Free energy of the Blume–Capel model on the kagome lattice with two types of bond

The infinite kagome lattice has sites A, B and C in each cell (x,y). With a bare letter meaning cell 0, the bonds of type 1 are the translates of A–B, A–B(−1,0), A–C and A–C(0,−1); those of type 2 are the translates of B–C and B–C(1,−1). Each site has a spin σ = +1, 0 or −1. The Boltzmann weight has a factor (6/5)^(σᵢσⱼ) for each bond of type 1, (3/2)^(σᵢσⱼ) for each bond of type 2 and 2^(σᵢ²) for each site. Z sums these weights on a box of N sites with free boundaries. Bound p = lim (ln Z)/N, which is −βf per site.

Bounds are rounded outwards (lower ones down, upper ones up). Gaps and percentages come from the printed numbers.

Give the states +, 0, − independent probabilities (2/5, 1/5, 2/5) on every site. By Gibbs–Bogoliubov, p is at least any state's entropy plus its mean log weight, here 1.0549 + (4/5) ln 2, so p ≥ 1.6094.

Order the sites by y, then x, then letter, and write the weight as a product of one factor W per site, which depends on that site and on a few earlier ones, its shield. Summing over the last site turns its W into a number R(shield), and so on backwards, so each site multiplies Z by between min R and max R. Moving a positive factor from some sites in one W to their translates in another leaves p unchanged, and can make R more even. Each site is numbered 0, and its shield 1, 2, … is the first k of its list.
A: B(−1,0), C(0,−1), C(1,−1), C(−1,0), C(2,−1), C(−2,0), C(3,−1)
B: A, C(1,−1), C(2,−1), C(−1,0), C(3,−1), C(−2,0), C(4,−1)
C: B, A, C(−1,0), C(2,−1), C(−2,0), C(1,−1), C(3,−1)
Shield states are listed up to reversing all spins.

With nothing moved, only the sites that interact with site 0 matter.
A: W = (6/5)^(σ₀σ₁ + σ₀σ₂) · 2^(σ₀²), so R(++) = 72/25 + 1 + 25/18 = 2371/450, R(+0) = R(0+) = 12/5 + 1 + 5/3 = 76/15, R(+−) = R(00) = 2×2 + 1 = 5.
B: W = (6/5)^(σ₀σ₁) · (3/2)^(σ₀σ₂) · 2^(σ₀²), so R(++) = 18/5 + 1 + 10/9 = 257/45, R(+0) = 12/5 + 1 + 5/3 = 76/15, R(+−) = 8/5 + 1 + 5/2 = 51/10, R(0+) = 3 + 1 + 4/3 = 16/3, R(00) = 2×2 + 1 = 5.
C: W = (6/5)^(σ₀σ₂) · (3/2)^(σ₀σ₁) · 2^(σ₀²), so R(++) = 18/5 + 1 + 10/9 = 257/45, R(+0) = 3 + 1 + 4/3 = 16/3, R(+−) = 5/2 + 1 + 8/5 = 51/10, R(0+) = 12/5 + 1 + 5/3 = 76/15, R(00) = 2×2 + 1 = 5.
Hence 5 × 5 × 5 ≤ e^(3p) ≤ 2371/450 × 257/45 × 257/45, and 1.609 ≤ p ≤ 1.716.

At k = 2, move factors from 1 of A to 0 of B; 2 of A to 0 of C; 1 of B to 0 of A; 1 of C to 0 of B; 1,2 of A to 0,2 of B and 1,2 of C to 0,1 of B.
A: W = (6/5)^(σ₀σ₁ + σ₀σ₂) · 2^(σ₀²) · (64/65)^(σ₁² + σ₂²) · (57/56)^(σ₀²) · (34/35)^(σ₁σ₂), so R(++) = 2.761 + 0.942 + 1.331 = 5.034, R(+0) = R(0+) = 2.405 + 0.985 + 1.670 = 5.060, R(+−) = 2×2.0316 + 0.9980 ≈ 5.061, R(00) = 2×2.0357 + 1 ≈ 5.071.
B: W = (6/5)^(σ₀σ₁) · (3/2)^(σ₀σ₂) · 2^(σ₀²) · (65/64)^(σ₀²) · (56/57)^(σ₁²) · (15/14)^(σ₀²) · (35/34)^(σ₀σ₂) · (18/17)^(σ₀σ₁), so R(++) = 4.195 + 0.982 + 1.090 = 6.267, R(+0) = 2.717 + 0.982 + 1.683 = 5.382, R(+−) = 1.7594 + 0.9825 + 2.5985 ≈ 5.340, R(0+) = 3.361 + 1 + 1.409 = 5.770, R(00) = 2×2.1763 + 1 ≈ 5.353.
C: W = (6/5)^(σ₀σ₂) · (3/2)^(σ₀σ₁) · 2^(σ₀²) · (65/64)^(σ₀²) · (14/15)^(σ₁²) · (17/18)^(σ₁σ₂), so R(++) = 3.223 + 0.881 + 0.995 = 5.099, R(+0) = 2.844 + 0.933 + 1.264 = 5.041, R(+−) = 2.509 + 0.988 + 1.606 = 5.103, R(0+) = 2.4375 + 1 + 1.6927 ≈ 5.130, R(00) = 2×2.0313 + 1 ≈ 5.063.
Hence, rounding outwards, 5.033 × 5.340 × 5.040 ≤ e^(3p) ≤ 5.072 × 6.268 × 5.131, and 1.636 ≤ p ≤ 1.699.

At k = 3, move factors from 1 of B to 0 of A; 2 of B to 0 of C; 1 of C to 0 of B; 1,2 of A to 0,2 of B; 1,2 of B to 0,3 of A and 1,2 of C to 0,1 of B.
A: W = (6/5)^(σ₀σ₁ + σ₀σ₂) · 2^(σ₀²) · (45/44)^(σ₀²) · (29/30)^(σ₁σ₂) · (13/12)^(σ₀σ₃), so R(+++) = 3.085 + 0.967 + 1.267 = 5.319, R(++0) = 5.187, R(++−) = 2.62825 + 0.96667 + 1.48753 ≈ 5.082, R(+0+) = R(0++) = 5.233, R(+00) = R(0+0) = 5.159, R(+0−) = R(0+−) = 5.112, R(+−+) = R(+−−) = 5.280, R(+−0) = 5.266, R(00+) = 5.104, R(000) = 5.091.
B: W = (6/5)^(σ₀σ₁) · (3/2)^(σ₀σ₂) · 2^(σ₀²) · (44/45)^(σ₁²) · (13/14)^(σ₂²) · (16/15)^(σ₀²) · (30/29)^(σ₀σ₂) · (12/13)^(σ₁σ₂) · (18/17)^(σ₀σ₁), so R(+++) = R(++0) = R(++−) = 3.525 + 0.838 + 0.907 = 5.270, R(+0+) = R(+00) = R(+0−) = 2.650 + 0.978 + 1.642 = 5.270, R(+−+) = R(+−0) = R(+−−) = 1.7182 + 0.9836 + 2.5626 ≈ 5.264, R(0++) = R(0+0) = R(0+−) = 3.0739 + 0.9286 + 1.2766 ≈ 5.279, R(00+) = R(000) = 2×2.1333 + 1 ≈ 5.267.
C: W = (6/5)^(σ₀σ₂) · (3/2)^(σ₀σ₁) · 2^(σ₀²) · (14/13)^(σ₀²) · (15/16)^(σ₁²) · (17/18)^(σ₁σ₂), so R(+++) = R(++0) = R(++−) = 3.4327 + 0.8854 + 1.0595 ≈ 5.378, R(+0+) = R(+00) = R(+0−) = 3.029 + 0.938 + 1.346 = 5.313, R(+−+) = R(+−0) = R(+−−) = 2.673 + 0.993 + 1.710 = 5.376, R(0++) = R(0+0) = R(0+−) = 2.58462 + 1 + 1.79487 ≈ 5.379, R(00+) = R(000) = 2×2.154 + 1 = 5.308.
Hence, rounding outwards, 5.082 × 5.264 × 5.307 ≤ e^(3p) ≤ 5.319 × 5.280 × 5.380, and 1.651 ≤ p ≤ 1.673.

Next, arbitrary moved factors are optimized for each side separately, the lower one by a local search. The upper bound is then the Markov entropy decomposition, which replaces the entropy per site by that of a site given its shield. Gaps are relative to Δ = p − 1.5607, the gain over uniformly random states, which is 0.103 at the midpoint of the best bounds.
k | shield states | p ≥ | p ≤ | gap/Δ | time
2 | 15 | 1.641 | 1.685 | 43% | 0.1 s
3 | 42 | 1.6618 | 1.6656 | 3.7% | 0.1 s
4 | 123 | 1.6630 | 1.6645 | 1.5% | 0.1 s
5 | 366 | 1.66360 | 1.66389 | 0.28% | 0.2 s
6 | 1,095 | 1.663685 | 1.663775 | 0.087% | 2 s
7 | 3,282 | 1.6637257 | 1.6637343 | 0.0083% | 18 s

Adding C(1,−1) for A, C(2,−1) for B and C(−1,0) for C at k = 3 divides the gap by 12, while adding C(−1,0) for A, C(−1,0) for B and C(2,−1) for C at k = 4 removes 61% of it. The Bethe approximation, 1.6591, lies 4.5% of Δ below the best lower bound. At k = 5, the upper bound is 1.716 with nothing moved, 1.6969 with one-site factors, 1.66397 with pairs, 1.66390 with triples and 1.66389 with four-site factors, as with all factors.

The local distribution that attains the k = 7 upper bound has, uncertified, ⟨σᵢσⱼ⟩ = 0.159 on type 1, ⟨σᵢσⱼ⟩ = 0.279 on type 2 and ⟨σᵢ²⟩ = 0.822, against 0, 0 and 0.800 in the product state. With the weight 2^(σᵢ²) changed to w^(σᵢ²), the bounds on p are these.
w | product state ≥ | k = 5 ≥ | k = 5 ≤
5/4 | 1.252 | 1.29601 | 1.29618
3/2 | 1.386 | 1.43396 | 1.43417
5/3 | 1.466 | 1.51646 | 1.51670
2 | 1.609 | 1.66360 | 1.66389
5/2 | 1.791 | 1.85045 | 1.85081
3 | 1.945 | 2.00793 | 2.00835
5 | 2.397 | 2.46745 | 2.46800